An off-centre donor in a parabolic well and a perpendicular magnetic field

The confinement has ω_z = 0.1, and B = 0.2 lies along z. In effective atomic units and without spin, H = ½(p + A)² + 0.005(z − 1)² − 1/r, with A = (−0.1y, 0.1x, 0). Enclose E, the lowest level with L_z = m = −2, in the 3D continuum.

Bounds, including intermediate ones, are rounded outwards (lower ones down, upper ones up), and each ε up to which W ≥ 0 is proved is rounded down. Gaps and percentages come from the printed numbers.

In this sector H = H₀ − 1/r with H₀ = ½p² + 0.005ρ² + 0.005z² − 0.01z − 0.195, where ρ² = x² + y². Its transverse frequency is 0.1. Its spectrum in the sector starts at E₀ = 3·0.1 + 0.5·0.1 − 0.2 = 0.15.

Dropping the harmonic terms leaves the Coulomb level n = 3, so E ≥ −1/18 − 0.2. By the diamagnetic inequality, 0.498(p + A)² − 1/r ≥ −0.5/0.996. The rest of H is at least 0.0035, so E ≥ −0.4986. The tangent 0.005ρ² ≥ 0.1519 − 1.155/ρ² turns |m| = 2 into 1.3 and n into 2.3, so dropping the well in z, E ≥ −0.1427. Giving 0.235p² to the attraction puts its level n = 3 at −(1/18)/0.47. Then H₀ − 0.235p² starts at 0.35·√0.53 − 0.2 ≥ 0.0548. Together, E ≥ −0.0635. From above, the trial function r² e^(−λr) with nℓ = 3d has ⟨H⟩ = 0.5λ² − (1/3)λ − 0.195 + 0.07/λ², and λ = 0.72 gives E ≤ −0.0407.

To prove E ≥ ε, show that H − ε has no negative eigenvalue. For a share t of the kinetic energy, write H − ε = [t(p² + λ²)/2 − 1/r] + W. The bracket is diagonal in the Sturmians, which are Coulomb functions with the common exponent λ and ⟨1/r⟩ = 1. Its entries are tλn − 1, with n = radial nodes + ℓ + 1, so only the first few are negative. If W ≥ 0, then W ≥ WP(PWP)⁻¹PW for any projector P (Aronszajn), and with P on a few Sturmians that leaves a finite matrix. For one function φ, with w = ⟨s, Wφ⟩ on each Sturmian s, the determinant changes sign, so that one negative eigenvalue is lifted, if ⟨φ, Wφ⟩ + Σw²/(tλn − 1) < 0. Sturmians left out of a table have w = 0.

Take t = 0.3993, λ = 0.8 and ε = −0.0566. Then H₀ − 0.19965p² starts at 0.35·√0.6007 − 0.2 ≥ 0.071266. That is at least ε + tλ²/2 = 0.071176, so W ≥ 0. For the single Sturmian φ with nℓ = 3d,
  Wφ = [1.44168/r − 0.4584 + 0.005ρ² + 0.005z² − 0.01z]φ.
The table has each operator's element between s and φ at λ = 1. By scaling, w is their sum with the weights −0.4584/0.8 = −0.573, 0.005/0.8³ ≈ 0.0097656, 0.005/0.8³ ≈ 0.0097656 and −0.01/0.8² = −0.015625, plus 1.44168 for s = φ.
s (nℓ) | overlap | ρ² | z² | z | w | tλn − 1 | w²/(tλn − 1)
3d | 3 | 36 | 6 | 0 | 0.13284 | −0.04168 | −0.42338
4d | −√6/2 | −18√6 | −3√6 | 0 | 0.19944 | 0.27776 | 0.14320
4f | 0 | 0 | 0 | 2√6 | −0.076547 | 0.27776 | 0.021095
5d | 0 | 36√21/7 | 6√21/7 | 0 | 0.26851 | 0.5972 | 0.12073
5f | 0 | 0 | 0 | −√3 | 0.027063 | 0.5972 | 0.00123
5g | 0 | −30√7/7 | 30√7/7 | 0 | 0 | 0.5972 | 0
6d | 0 | −9√14/7 | −3√14/14 | 0 | −0.054809 | 0.91664 | 0.0032772
6g | 0 | 3√70/7 | −3√70/7 | 0 | 0 | 0.91664 | 0
The last column and ⟨φ, Wφ⟩ = 0.13284 add up to −0.0010 < 0. That lifts the bracket's only negative entry, so E ≥ −0.0566.

Now P takes all Sturmians with n ≤ N. The upper bound is Rayleigh–Ritz's in the same shells, with its own λ, and both are checked in interval arithmetic.
N | functions | λ | t | lower | upper | gap/binding | seconds, given λ
3 | 1 | 0.8 | 0.3994 | −0.0566 | −0.040 | 0.081 | 0.01
4 | 3 | 1 | 0.2985 | −0.05621 | −0.0521 | 0.020 | 0.01
5 | 6 | 1.2 | 0.2272 | −0.05602 | −0.0547 | 0.0064 | 0.01
7 | 15 | 1.2 | 0.227 | −0.055770 | −0.055653 | 5.7e-4 | 0.02
9 | 28 | 1.2 | 0.227 | −0.0557557 | −0.0557457 | 4.9e-5 | 0.02
12 | 55 | 1.5 | 0.1573 | −0.05575114 | −0.05575098 | 7.8e-7 | 0.04
The binding energy obeys 0.20575098 ≤ E₀ − E ≤ 0.20575114, and relative gaps use its lower end. The earlier lower bounds fall short of the best upper one by 97.1% (free atom), 215% (diamagnetic inequality), 42% (tangent), 3.8% (shared kinetic energy) and 0.41% (one-function projection).

Keeping only the lowest angular momenta, at N = 9 and the same λ, with t searched afresh:
max ℓ | its weight in ψ at N = 12 (uncertified) | lower | upper
2 | 0.98016 | −0.05649 | −0.0530
3 | 0.01963 | −0.0557596 | −0.055694
4 | 2.0e-4 | −0.0557557 | −0.0557451
5 | 1.5e-6 | −0.0557557 | −0.0557457
6 | 8.0e-9 | −0.0557557 | −0.0557457

At N = 9 and λ = 1.2, a small t leaves more Sturmians with tλn < 1, and a large t makes W ≥ 0 fail sooner:
t | 1/(tλ) | W ≥ 0 is proved up to ε = | lower
0.02 | 41.7 | 0.1320 | none found
0.06 | 13.9 | 0.0961 | none found
0.1 | 8.33 | 0.0600 | −0.05599
0.227 | 3.67 | −0.05572 | −0.0557557
0.45 | 1.85 | −0.2645 | −0.265

The best Ritz function's moments (uncertified), with the first trial's in brackets, are ⟨1/r⟩ ≈ 0.227 (0.240), ⟨ρ²⟩ ≈ 22.1 (23.1), ⟨z²⟩ ≈ 4.01 (3.86) and ⟨z⟩ ≈ 0.544 (0).

Other levels, bounded the same way:
sector | level | lower | upper | level − E ≥ | ≤
m = 0 | 1 | −0.48087 | −0.48086 | −0.42512 | −0.42510
m = −1 | 1 | −0.13114 | −0.13113 | −0.07539 | −0.07537
m = −3 | 1 | −0.02077 | −0.02076 | 0.03498 | 0.03500

The sector's lowest level of H + gz is concave in g, and its slope is the mean ⟨z⟩. So the chords between lower bounds at ±g and E ≤ −0.05575098 enclose that mean.
g | lower at g | lower at −g | mean ≥ | ≤
0.003 | −0.05436844 | −0.05763266 | 0.46 | 0.63
0.0003 | −0.05559057 | −0.05591672 | 0.534 | 0.553
0.00003 | −0.05573486 | −0.05576749 | 0.537 | 0.551